Ground state of 21 particles with the inverse-cube repulsion 1/r³ in a hard-walled disc

21 identical classical particles are confined to the disc ρ ≤ 1 in 2 dimensions. Each of the 210 pairs adds v = 1/r³, with r the straight-line distance. Enclose the lowest energy E₀ over all configurations.

Bounds, including the cost of any other n, are rounded outwards (lower ones down, upper ones up). Gaps come from the printed bounds.

The tangent in r² at r = 1.45 gives v ≥ 0.82004 − 0.23402r² (rounded outwards). All points lie in a ball of squared radius 1, so Σ_pairs r² ≤ 441, and E₀ ≥ 69. A regular 21-gon at ρ = 1 has the distances 0.298, 0.59, 0.868, 1.127, 1.36, 1.564, 1.732, 1.862, 1.95, 1.994. Unrounded, they give v = 37.76, 4.881, 1.530, 0.6993, 0.3972, 0.2616, 0.1925, 0.1550, 0.1349, 0.1261, so E₀ ≤ 969.

The best of 600 numerical descents (2 mirror lines), with its particles grouped by ρ, and with distances and energies from the unrounded positions:
particles | ρ | azimuths φ (°) | nearest r | Σv within
1 | 0 | – | 0.524 | 0
6 | 0.525 | 13 73 133 193 253 313 | 0.48 to 0.5 | 52.18
14 | 1 | 0 26 52 77 103 129 155 180 206 232 257 283 309 335 | 0.442 | 196.37
Pairs between rows add 41.58 (1 with 2), 14.00 (1 with 3), 170.90 (2 with 3). The total, verified and rounded up, gives E₀ ≤ 475.03.

Let K(x, x′) = Σ_m K_m(ρ, ρ′) cos m(φ − φ′). If each K_m is a positive semidefinite form in a few functions of ρ, then Σ_ij K, with i = j included, is a sum of squares. Subtracting it and sharing the one-body terms among the pairs gives E₀ ≥ 210 min [v − 2K(x, x′) + W(x) + W(x′)] with W = −K(x, x)/20. With functions adapted to the trial configuration above, a semidefinite program picks K at sampled positions, and the minimum is then bounded rigorously on small cells that cover all positions. Its dual, the relaxed optimum, is a pair distribution that no configuration need have. The table gives its (uncertified) particle count and mean ρ in zones cut midway between the rows above. Gaps are relative to 21a|v′(a)| = 725, with a = 0.443 the median nearest distance.
functions for m = 0, 1, … | relaxed optimum | lower bound | gap | seconds
3 2 1 1 1 | 1.32 at 0.24, 1.34 at 0.53, 18.34 at 1 | 256 | 30% | 4.3
4 3 2 2 1 1 1 | 0.06 at 0.13, 4.03 at 0.42, 16.91 at 1 | 367 | 15% | 6.0
6 4 4 3 3 2 2 1 1 1 1 | 0.98 at ≈0, 5.62 at 0.52, 14.4 at 1 | 465.42 | 1.3% | 5.6
8 6 5 5 5 4 4 3 3 2 2 2 1 1 1 1 | 1 at ≈0, 6 at 0.53, 14 at 1 | 474.08 | 0.13% | 8.5
10 8 8 7 7 6 6 5 5 5 4 4 3 3 3 2 2 2 1 1 1 1 | 1 at ≈0, 6 at 0.53, 14 at 1 | 474.48 | 0.076% | 11

A harmonic costs nothing on a thin ring where its own sum vanishes. On the trial's largest row, the unrounded angles give Σ_ij cos m(φ − φ′) = 0, 0.0003, 0, 4×10⁻⁷, 0, 0.02, 0, 0.03, 0, 8×10⁻⁹, 0, 0.01, 0, 195.8 for m = 1 to 14. Most of the best kernel's gap of 0.55 is lost in passing from sampled positions to whole cells.

The number n of particles with ρ < 0.25 is 1 in the trial and 1 in the best kernel's relaxed optimum. Once n is fixed, pairs with two, one or no particles there can have separate minima. For n = 1 a new kernel gives 20 × 2.47841 + 190 × 2.2365 ≥ 474.50. One more kernel is made for n = 0 and one for n = 2 to 21 together (63 s in all), and each n takes the best bound from any kernel, the earlier ones included:
n | E, at least
0 | 484.47
1 | 474.50
2 | 487.78
3 | 500.86
4 to 21 | 513.28
Every ground state thus has n = 1, and any other n costs at least 9.4 more. In all, 474.50 ≤ E₀ ≤ 475.03, a gap of 0.073% against the tangent's 56%.